Building Bazley's bound for ¹A₁, ³B₂ and ¹B₂ in BeHe₂⁶⁺ (isosceles triangle with apex angle 120°, R = 1 bohr)

Two electrons move in the continuum around fixed nuclei: He(1) and He(2) are each a distance R from Be, at an angle of 120°, where R = 1. In atomic units Ĥ = h₁ + h₂ + 1/r₁₂, with h = −∇²/2 − 2/r_He(1) − 4/r_Be − 2/r_He(2). Energies omit the nuclear repulsion, 2·8/1 + 4/1.732 ≈ 18.309. The point group is C2v, with He(1) at (0, 0.87, −0.25), Be at (0, 0, 0.25) and He(2) at (0, −0.87, −0.25). In each of the sectors ¹A₁ (totally symmetric), ³B₂ (transforming like y) and ¹B₂, the levels are E₀ ≤ E₁ ≤ …, with each multiplet counted once. Which configurations carry the lower bound on E₀?

Bounds are rounded outwards (lower ones down, upper ones up). Gaps and percentages come from the printed numbers.

The states of h below −1.48 are counted by the eigenvalues above 1 of its Birman–Schwinger kernel. Expanding that in 1950 Sturmians, with a bound on the rest, shows that eigenvalue number 31 is at most 0.974, so there are only 30: 13×a₁ + 7×b₂ + 7×b₁ + 3×a₂. Gaussian orbitals |i⟩ approximate those, and 2×b₂ + 5×a₁ + a₂ + 2×b₁ more, marked °, allow for correlation. Bounds on their residuals prove h ≥ Σ eᵢ|i⟩⟨i| − 1.48(1 − P), where P projects on all 40. These are the main ones used below, with their radius about the centre of charge, their mean inverse distance from each kind of centre (which shows where they sit) and their e:

orbital | √⟨r²⟩ | ⟨1/r_He(1)⟩ | ⟨1/r_Be⟩ | e
1a₁ | 0.489 | 1.03 | 3.96 | −12.053
1b₂ | 0.991 | 1.51 | 1.16 | −6.841
2a₁ | 1.00 | 1.41 | 1.39 | −6.509
3a₁ | 1.2 | 0.83 | 1.21 | −4.791
4a₁ | 1.4 | 0.88 | 0.85 | −3.776
2b₂ | 1.4 | 0.88 | 0.94 | −3.675
3b₂ | 2.0 | 0.67 | 0.67 | −3.075
6a₁ | 2.0 | 0.61 | 0.71 | −2.956
7a₁ | 2.4 | 0.50 | 0.64 | −2.511
4b₂ | 2.2 | 0.64 | 0.58 | −2.219
7b₂ | 3.5 | 0.40 | 0.41 | −1.776
13a₁ | 4.1 | 0.32 | 0.39 | −1.533
8b₂° | 1.6 | 1.36 | 1.61 | −0.985
18a₁° | 1.7 | 0.89 | 3.27 | 0.125

Without repulsion a configuration has its bare energy, the sum of its e. A state with an electron outside P is only known to lie above −12.053 − 1.48 = −13.533, a ceiling on every bound from these orbitals. Bazley's projection restores part of the repulsion: by Cauchy–Schwarz, 1/r₁₂ is at least the operator that is (Q r₁₂ Q)⁻¹ on a set Q of configurations and 0 elsewhere, so that replacement lowers every level. A bound is set either by an eigenvalue of the matrix inside Q or by something left outside. Q starts from the lowest configuration. Each later step adds the lowest one outside if that holds the bound down, and otherwise the one that gains most at that step. The first few give a certificate: with their bare energies D on a diagonal and a rounded matrix M ≥ Q r₁₂ Q, completing squares in D + M⁻¹ − x leaves as many negative ones as there are eigenvalues below x. That is done with the exact M⁻¹ and shown rounded, without terms under 0.0005, and rounding M and x can leave it a little below the table's row for the same configurations. The conclusions use each table's last row, and not these short certificates.

¹A₁ has 18·19/2 (a₁⊗a₁) + 9·10/2 (b₂⊗b₂) + 9·10/2 (b₁⊗b₁) + 4·5/2 (a₂⊗a₂) = 271 configurations. From above, 256 correlated Gaussians give −21.7890, which leaves 2.3170 to recover from bare (1a₁)².

added to Q | its bare energy | bound set by | E₀ ≥ | recovered
(1a₁)² | −12.053 − 12.053 = −24.106 | Q's matrix | −22.304 | 77.8%
1a₁ 2a₁ | −12.053 − 6.509 = −18.562 | Q's matrix | −22.242 | 80.4%
1a₁ 3a₁ | −12.053 − 4.791 = −16.844 | Q's matrix | −22.219 | 81.4%
1a₁ 18a₁° | −12.053 + 0.125 = −11.928 | Q's matrix | −22.194 | 82.5%
1a₁ 7a₁ | −12.053 − 2.511 = −14.564 | Q's matrix | −22.181 | 83.1%
1a₁ 13a₁ | −12.053 − 1.533 = −13.586 | Q's matrix | −22.165 | 83.8%
1a₁ 6a₁ | −12.053 − 2.956 = −15.009 | Q's matrix | −22.155 | 84.2%
all 271 |  | Q's matrix | −21.987 | 91.5%

For the first three, with x = −22.224:

rows of M | rows of M⁻¹, to four decimals | diagonal of D + M⁻¹ − x
0.556  −0.155  −0.104 | 1.9019  0.2676  0.1534 | 0.0199
−0.155  1.047  0.095 | 0.2676  1.0002  −0.0598 | 4.6622
−0.104  0.095  1.124 | 0.1534  −0.0598  0.9089 | 6.2889

The quadratic form is about 6.289(v₃ + 0.024v₁ − 0.010v₂)² + 4.662(v₂ + 0.058v₁)² + 0.0006v₁². Outside Q nothing is below 1a₁ 4a₁ at −15.829, so E₀ ≥ −22.224, against the table's −22.219.

³B₂ has 18·9 (a₁⊗b₂) + 9·4 (b₁⊗a₂) = 198 configurations. From above, 256 correlated Gaussians give −17.8737, which leaves 1.0203 to recover from bare 1a₁ 1b₂.

added to Q | its bare energy | bound set by | E₀ ≥ | recovered
1a₁ 1b₂ | −12.053 − 6.841 = −18.894 | Q's matrix | −17.989 | 88.7%
1a₁ 3b₂ | −12.053 − 3.075 = −15.128 | Q's matrix | −17.972 | 90.4%
1b₂ 3a₁ | −6.841 − 4.791 = −11.632 | Q's matrix | −17.963 | 91.2%
1b₂ 2a₁ | −6.841 − 6.509 = −13.350 | Q's matrix | −17.956 | 91.9%
1a₁ 2b₂ | −12.053 − 3.675 = −15.728 | Q's matrix | −17.951 | 92.4%
1a₁ 7b₂ | −12.053 − 1.776 = −13.829 | Q's matrix | −17.947 | 92.8%
1a₁ 8b₂° | −12.053 − 0.985 = −13.038 | Q's matrix | −17.943 | 93.2%
all 198 |  | Q's matrix | −17.901 | 97.3%

For the first three, with x = −17.965:

rows of M | rows of M⁻¹, to four decimals | diagonal of D + M⁻¹ − x
1.105  −0.212  −0.141 | 0.9343  0.0998  0.0799 | 0.0053
−0.212  1.945  0.050 | 0.0998  0.5252  −0.0077 | 3.3622
−0.141  0.050  1.587 | 0.0799  −0.0077  0.6375 | 6.9705

The quadratic form is about 6.970(v₃ + 0.011v₁ − 0.001v₂)² + 3.362(v₂ + 0.030v₁)² + 0.0014v₁². Outside Q nothing is below 1a₁ 2b₂ at −15.728, so E₀ ≥ −17.965, against the table's −17.963.

¹B₂ has 18·9 (a₁⊗b₂) + 9·4 (b₁⊗a₂) = 198 configurations. From above, 256 correlated Gaussians give −17.7133, which leaves 1.1807 to recover from bare 1a₁ 1b₂.

added to Q | its bare energy | bound set by | E₀ ≥ | recovered
1a₁ 1b₂ | −12.053 − 6.841 = −18.894 | Q's matrix | −17.894 | 84.7%
1a₁ 3b₂ | −12.053 − 3.075 = −15.128 | Q's matrix | −17.867 | 87.0%
1a₁ 2b₂ | −12.053 − 3.675 = −15.728 | Q's matrix | −17.854 | 88.1%
1a₁ 8b₂° | −12.053 − 0.985 = −13.038 | Q's matrix | −17.842 | 89.1%
1a₁ 7b₂ | −12.053 − 1.776 = −13.829 | Q's matrix | −17.828 | 90.3%
1b₂ 2a₁ | −6.841 − 6.509 = −13.350 | Q's matrix | −17.821 | 90.9%
1a₁ 4b₂ | −12.053 − 2.219 = −14.272 | Q's matrix | −17.815 | 91.4%
all 198 |  | Q's matrix | −17.771 | 95.1%

For the first three, with x = −17.856:

rows of M | rows of M⁻¹, to four decimals | diagonal of D + M⁻¹ − x
1.001  −0.246  −0.152 | 1.0494  0.1328  0.1166 | 0.0114
−0.246  1.932  0.013 | 0.1328  0.5344  0.0098 | 3.2624
−0.152  0.013  1.353 | 0.1166  0.0098  0.7521 | 2.8801

The quadratic form is about 3.262(v₂ + 0.041v₁ + 0.003v₃)² + 2.880(v₃ + 0.040v₁)² + 0.0013v₁². Outside Q nothing is below 1a₁ 4b₂ at −14.272, so E₀ ≥ −17.856, against the table's −17.854.

Taking out of the full Q every configuration with an orbital of one symmetry lowers the bounds by:

orbitals | ¹A₁ | ³B₂ | ¹B₂
a₁ | 2.119 (to bare (1a₁)²) | 0.993 (to bare 1a₁ 1b₂) | 1.123 (to bare 1a₁ 1b₂)
b₂ | 0.026 | 0.993 (to bare 1a₁ 1b₂) | 1.123 (to bare 1a₁ 1b₂)
b₁ | 0.028 | 0.004 | 0.009
a₂ | 0.001 | 0.004 | 0.009

The full bounds took 29 s. In the vector that attains each (uncertified), the slack comes from the projected repulsion and from replacing h by e. Those two parts reach from the unrounded bound up to that vector's own true energy, and so need not add up to the gap to the Gaussians' upper bound. That gap is also given relative to the ionization energy (the ion's ground energy, from a separate trial function, less this level's upper bound: −12.048 + 21.789 = 9.741 for ¹A₁, −12.048 + 17.873 = 5.825 for ³B₂, −12.048 + 17.713 = 5.665 for ¹B₂).

sector | leading weights | true − projected repulsion | ⟨h₁ + h₂⟩ − bare | gap
¹A₁ | (1a₁)² 0.988, 1a₁ 2a₁ 0.0072, 1a₁ 3a₁ 0.0016 | 2.2331 − 2.0316 = 0.2015 | 0.0161 | 0.1980 (2.0%)
³B₂ | 1a₁ 1b₂ 0.995, 1a₁ 3b₂ 0.0017, 1a₁ 2b₂ 0.0010 | 0.9954 − 0.9737 = 0.0217 | 0.0079 | 0.0273 (0.47%)
¹B₂ | 1a₁ 1b₂ 0.990, 1a₁ 3b₂ 0.0036, 1a₁ 2b₂ 0.0029 | 1.1401 − 1.0837 = 0.0564 | 0.0102 | 0.0577 (1.0%)